A bound from hypervirial identities for a quartic potential in four dimensions

A particle in four dimensions has H = −∇² + V with V = r⁴/2 + 4r³ + 4r² (ħ²/2m = 1). E₀ is its lowest energy. Bound E₀ from below using only the relations between the moments of an eigenstate.

Bounds are rounded outwards (lower ones down, upper ones up). Gaps and percentages come from the rounded numbers as printed.

The ground state has no node, so work among radial states. Here ∇²ψ = ψ″ + 3ψ′/r, with weight r³.

In an eigenstate the commutator of H with rⁿ⁺¹ d/dr averages to zero. Eliminating ψ′² by the equation of motion leaves E⟨rⁿ⟩ = ⟨rⁿV + rⁿ⁺¹V′/(2n + 2)⟩ − (n(n − 2)(n + 2)/(4(n + 1)))⟨rⁿ⁻²⟩. A combination of these reads E⟨w⟩ = ⟨wU⟩, and if its weight w(r) is positive then E ≥ inf U.

Here
  n = 1: E⟨r⟩ = ⟨r⁵ + 7r⁴ + 6r³ + 3/(8r)⟩
The weight w = r gives wU = r⁵ + 7r⁴ + 6r³ + 3/(8r), and
  r²(U − 143/48) = r⁶ + 7r⁵ + 6r⁴ − 143r²/48 + 3/8 = (r − 1/2)²(r⁴ + r³/3 + 73r²/12 + 6r + 3/2) + 23r⁵/3 ≥ 0
so E₀ ≥ 143/48 > 2.97.

Add
  n = 2: E⟨r²⟩ = ⟨5r⁶/6 + 6r⁵ + 16r⁴/3⟩
  n = 3: E⟨r³⟩ = ⟨3r⁷/4 + 11r⁶/2 + 5r⁵ − 15r/16⟩
The weight w = r³ − 5r²/2 + 2r = r(r − 5/4)² + 7r/16 gives wU = 3r⁷/4 + 41r⁶/12 − 8r⁵ + 2r⁴/3 + 12r³ − 15r/16 + 3/(4r), and
  r²(2r² − 5r + 4)(U − 4) = 3r⁸/2 + 41r⁷/6 − 16r⁶ + 4r⁵/3 + 16r⁴ + 20r³ − 143r²/8 + 3/2 = (r − 1/2)²[(r − 3/2)²(3r⁴/2 + 928r³/81 + 18r² + 128r/9 + 8/3) + 223r⁵/162 + 535r⁴/108] + 125r⁵/24 + 337r⁴/96 ≥ 0
so E₀ ≥ 4.

Upper bound. The mean energy of any trial state is at least E₀. The state ψ = e^(−a²r²/2) has ⟨rⁿ⁺²⟩/⟨rⁿ⟩ = (n + 4)/(2a²) and ⟨r⟩ = 3√π/(4a), and kinetic energy 2a². So ⟨H⟩ = 2a² + 3/a⁴ + 15√π/(2a³) + 8/a², which has a minimum near a = 1.80, and a = 7/4 gives E₀ ≤ 49/8 + 768/2401 + 480√π/343 + 128/49 < 11.54.

So 4.00 ≤ E₀ ≤ 11.54, a gap of 66% of the zero-point energy. Numerically (uncertified) E₀ ≈ 11.499. On the same scale the lower bounds 2.97 and 4.00 miss it by 74% and 65%, and the upper by 0.36%.